Quantum bond vibrations in a C₂₈H₁₆²⁻ skeleton with seven six-membered rings

In a Su–Schrieffer–Heeger model without Coulomb terms, 30 π electrons in all, each of spin ½, move on 28 carbon atoms, bonded along 1–2–3–4–5–6–7–8–9–10–1, 3–8, 5–17–18–19–20–21–22–23–24–25–26–27–28–23, 6–14–15–16–17, 7–13–12–11–9, 15–24, 16–21. The one-electron matrix h has −t on each of the 34 bonds, and each t is the coordinate of its own untruncated oscillator, with the potential (t − 1)²/κ and the quantum ω. In units of an unstrained bond's hopping, κ = 0.4 and ω = 0.1. Enclose the ground energy E, counted from the free oscillators' zero-point energy.

Bounds are rounded outwards (lower ones down, upper ones up), and both terms of a bond's energy are rounded so as to lower it. The tables' gaps come from the printed numbers.

At t = 1, det(x + h) = (x − 1)²(x + 1)²(x²⁴ − 32x²² + 444x²⁰ − 3519x¹⁸ + 17665x¹⁶ − 58836x¹⁴ + 132322x¹² − 200363x¹⁰ + 199615x⁸ − 124418x⁶ + 43857x⁴ − 6892x² + 144). The occupied Hückel levels are −2.614, −2.412, −2.096, −1.877, −1.749, −1.550, −1.443, −1.194, −1.115, −1.000, −1.000, −0.816, −0.728, −0.156, 0.156, which give −39.188. A Lewis structure that doubles 1–10, 2–3, 4–5, 6–14, 7–13, 8–9, 11–12, 15–16, 17–18, 19–20, 21–22, 23–28, 24–25, at t = 1.4, gives E ≤ −13·2.4 = −31.2.

At any geometry the electrons' energy is at least −tr|X| + 2μ, with X = h − μ, and tr|X| ≤ tr(A + XA⁻¹X)/2 for every matrix A > 0. That is quadratic in the t's, so H lies above a set of softened harmonic oscillators. For μ = 0 and a diagonal A, each atom adds −A/2. A bond gains −ct², with c the mean of 1/A on its two atoms, and its ground energy is −c/(1 − κc) + (ω/2)(√(1 − κc) − 1).
A = 2, as in McClelland's bound, gives E ≥ −28·1 − 34(0.625 + 0.0053) = −49.4302. Better, take A = 1.8 on the 16 atoms with two bonds and 2.2 on the twelve atoms with three bonds:
nine bonds of type 2–2: c = 5/9, 1 − κc = 7/9, energy −0.7143 − 0.006
14 bonds of type 2–3: c = 50/99, 1 − κc = 79/99, energy −0.633 − 0.0054
eleven bonds of type 3–3: c = 5/11, 1 − κc = 9/11, energy −0.5556 − 0.0048
So E ≥ −(16·1.8 + 12·2.2)/2 − 9·0.7203 − 14·0.6384 − 11·0.5604 = −49.1847.

From above, relaxing the bonds to t = 1 + κp, with p the bond order, moves the levels to −3.18, −2.95, −2.58, −2.31, −2.17, −1.92, −1.78, −1.48, −1.38, −1.25, −1.23, −1.02, −0.92, −0.19, 0.19, at an elastic cost of 4.586. From the unrounded levels, that determinant gives E ≤ −43.771, and mixing in states with one phonon and one electron–hole pair gives E ≤ −43.847 (80 ms). The unrounded levels' HOMO–LUMO gap goes from 0.572 to 0.729. The tables give upper minus lower bound relative to the upper bound's gain over Hückel, here 4.659. The choice A = |X|, with μ at the Fermi level, makes the inequality exact at one geometry. At the relaxed one its diagonal is 1.70, 1.61, 1.98, 1.56, 1.94, 1.93, 1.94, 1.92, 1.98, 1.61, 1.61, 1.70, 1.62, 1.58, 1.94, 1.91, 1.94, 1.62, 1.70, 1.61, 1.98, 1.55, 1.98, 1.93, 1.64, 1.68, 1.69, 1.62. The first two rows are worked above, and each later bound is a separate certificate with a full matrix A.
A | E ≥ | gap
a number | −49.4302 | 120%
by number of bonds | −49.1847 | 115%
|X| with every t ≈ 1.23 | −44.118 | 5.8%
|X| at the relaxed geometry | −44.090 | 5.2%
optimized (0.2 s) | −44.077 | 4.9%

At the relaxed geometry the comparison potential touches the true one and is convex, so for classical nuclei that geometry is the global minimum (to 10⁻⁶ in energy). The optimized A leaves frequencies of 0.74 to 0.90 times ω. Against the determinant it loses 0.306, 2.0% of that in the potential's minimum and 98.0% in zero-point energy, while the phonon admixture gains 0.076. Uncertified:
bonds | Hückel p | relaxed t | mean t in the lower bound
1–2, 19–20 | 0.67 | 1.27 | 1.27
1–10 | 0.66 | 1.27 | 1.26
2–3 | 0.54 | 1.22 | 1.22
3–4, 7–13 | 0.58 | 1.23 | 1.23
3–8, 16–21 | 0.50 | 1.20 | 1.20
4–5 | 0.59 | 1.24 | 1.24
5–6 | 0.53 | 1.22 | 1.21
5–17, 6–7 | 0.46 | 1.18 | 1.18
6–14, 17–18, 21–22 | 0.57 | 1.23 | 1.23
7–8, 9–10, 9–11, 23–28 | 0.55 | 1.22 | 1.22
8–9 | 0.53 | 1.21 | 1.21
11–12, 25–26 | 0.68 | 1.27 | 1.27
12–13 | 0.66 | 1.26 | 1.26
14–15 | 0.63 | 1.26 | 1.25
15–16 | 0.51 | 1.20 | 1.20
15–24 | 0.44 | 1.17 | 1.17
16–17 | 0.55 | 1.23 | 1.22
18–19 | 0.67 | 1.27 | 1.26
20–21, 22–23 | 0.56 | 1.22 | 1.22
23–24 | 0.52 | 1.21 | 1.21
24–25 | 0.61 | 1.25 | 1.24
26–27 | 0.63 | 1.25 | 1.25
27–28 | 0.70 | 1.28 | 1.28

one change | range of relaxed t | E ≥, relaxed A | E ≥, optimized A | E ≤ | gap
ω = 0.03 | as above | −43.867 | −43.865 | −43.795 | 1.5%
ω = 0.3 | as above | −44.726 | −44.657 | −43.974 | 14%
ω = 0.5 | as above | −45.363 | −45.205 | −44.077 | 23%
ω = 1 | as above | −46.954 | −46.486 | −44.279 | 43%
κ = 0.1 | 1.04 to 1.07 | −40.420 | −40.418 | −40.356 | 5.3%
κ = 0.2 | 1.09 to 1.14 | −41.647 | −41.642 | −41.521 | 5.2%
κ = 0.3 | 1.13 to 1.21 | −42.870 | −42.861 | −42.685 | 5.0%
κ = 1.2 | 1.47 to 1.88 | −53.826 | −53.736 | −53.118 | 4.4%
κ = 1.5 | 1.57 to 2.11 | unstable | −57.356 | −56.590 | 4.4%